Glauber dynamics of the Ising ferromagnet on the three-leg tube

Every site of the three-leg tube (each site has 2 leg bonds and 2 rung bonds) has a spin + or −. A configuration's weight has a factor 3 per leg bond with equal spins and 4/3 per rung bond with equal spins. At rate 1 each site is redrawn given the rest. Bound the generator's least nonzero decay rate Δ, for all large periodic systems whose length is a multiple of 6 cells.

All bounds and ranges are rounded outwards (lower limits down, upper ones up). The percentage width comes from the printed bounds.

Dobrushin's bound. A one-site difference between two coupled copies heals at rate 1. It spreads to a neighbour no faster than its influence, the total variation by which it changes that neighbour's law. So Δ ≥ 1 − Σ influence. Throughout, outside neighbours are treated as independent, even if shared or adjacent, which only adds cases. A site's law, as one neighbour (the partner) changes, with one row for each value of its odds:
other neighbours | odds +:− without the partner | P(+) if the partner is +, − | influence
leg bond:
leg +, rung ++ | 16:3 | 16/17, 16/25 | 128/425
leg +, rung +− | 3:1 | 9/10, 1/2 | 2/5
leg +, rung −− | 27:16 | 81/97, 9/25 | 1152/2425
leg −, rung ++ | 16:27 | 16/25, 16/97 | 1152/2425
leg −, rung +− | 1:3 | 1/2, 1/10 | 2/5
leg −, rung −− | 3:16 | 9/25, 1/17 | 128/425
rung bond:
leg ++, rung + | 12:1 | 16/17, 9/10 | 7/170
leg ++, rung − | 27:4 | 9/10, 81/97 | 63/970
leg +−, rung + | 4:3 | 16/25, 1/2 | 7/50
leg +−, rung − | 3:4 | 1/2, 9/25 | 7/50
leg −−, rung + | 4:27 | 16/97, 1/10 | 63/970
leg −−, rung − | 1:12 | 1/10, 1/17 | 7/170
With the largest influences rounded up, 1 − (2·0.4751 + 2·0.14) is about −0.23, so it fails.

Pairs. Minus the generator is a sum H of projectors hₓ = 1 − (conditional average over site x), which commute unless adjacent, so H² ≥ H + Σ{h,h′} over bonds. Also {h,h′} ≥ −c(h + h′), with c the two sites' maximal correlation given the rest. The largest distinct values:
bond | their odds without each other | joint weights | c²
leg | 27:16, 27:16 | [[729,144], [144,256]] | 165888²/(873·400·873·400) = 0.2257
rung | 4:3, 4:3 | [[16,9], [9,9]] | 63²/(25·18·25·18) = 49/2500
So the largest c on each bond equals the largest influence, and this gains nothing on Dobrushin.

Clusters. A semidefinite program shares the products in H² among the bonds and the connected sets of k sites, so that each set's Σb{h,h′} + Σah is ≥ 0 for every boundary. Then Δ ≥ 1 − Σa, summed over the sets that contain a site.
k | shapes | boundary cases | Δ ≥ (each a constant) | Δ ≥ (each a depends on the neighbours) | unknowns in the latter | seconds
2 | 2 | 42 | fails (≈ −0.23) | fails (≈ −0.054) | 24 | 0.04
3 | 3 | 259 | fails (≈ −0.12) | fails (≈ −0.015) | 100 | 0.4
4 | 7 | 1645 | fails (≈ −0.054) | 0.00810 | 273 | 18
Without the positive products of non-neighbours, k = 4 gives none.

Upper bound. Δ ≤ ⟨H²⟩/⟨H⟩ for any test function. Take Σεₓuₓ, with u = 1, −1 on +, − and ε of one sign. With dₓ = hₓuₓ, the ratio is 1 + 2Σ_bonds Re(ε*ε′)⟨dd′⟩/Σ_sites |ε|²⟨d²⟩. Each average lies between its extremes over all boundary conditions of a surrounding patch:
patch | ⟨d²⟩ | ⟨dd′⟩ leg | ⟨dd′⟩ rung | Δ ≤
8 sites (0.01 s) | 0.38 to 0.696 | −0.266 to −0.136 | −0.0726 to −0.0246 | 0.539
10 sites (0.01 s) | 0.416 to 0.639 | −0.247 to −0.145 | −0.0644 to −0.0279 | 0.459
14 sites (0.03 s) | 0.461 to 0.595 | −0.22 to −0.168 | −0.0544 to −0.0347 | 0.319
20 sites (0.6 s) | 0.501 to 0.561 | −0.21 to −0.186 | −0.0487 to −0.04 | 0.195
Per cell, the last is 1 + (−6·0.186 − 6·0.04)/(3·0.561). So 0.00810 ≤ Δ ≤ 0.195, a width of 96% of the upper bound.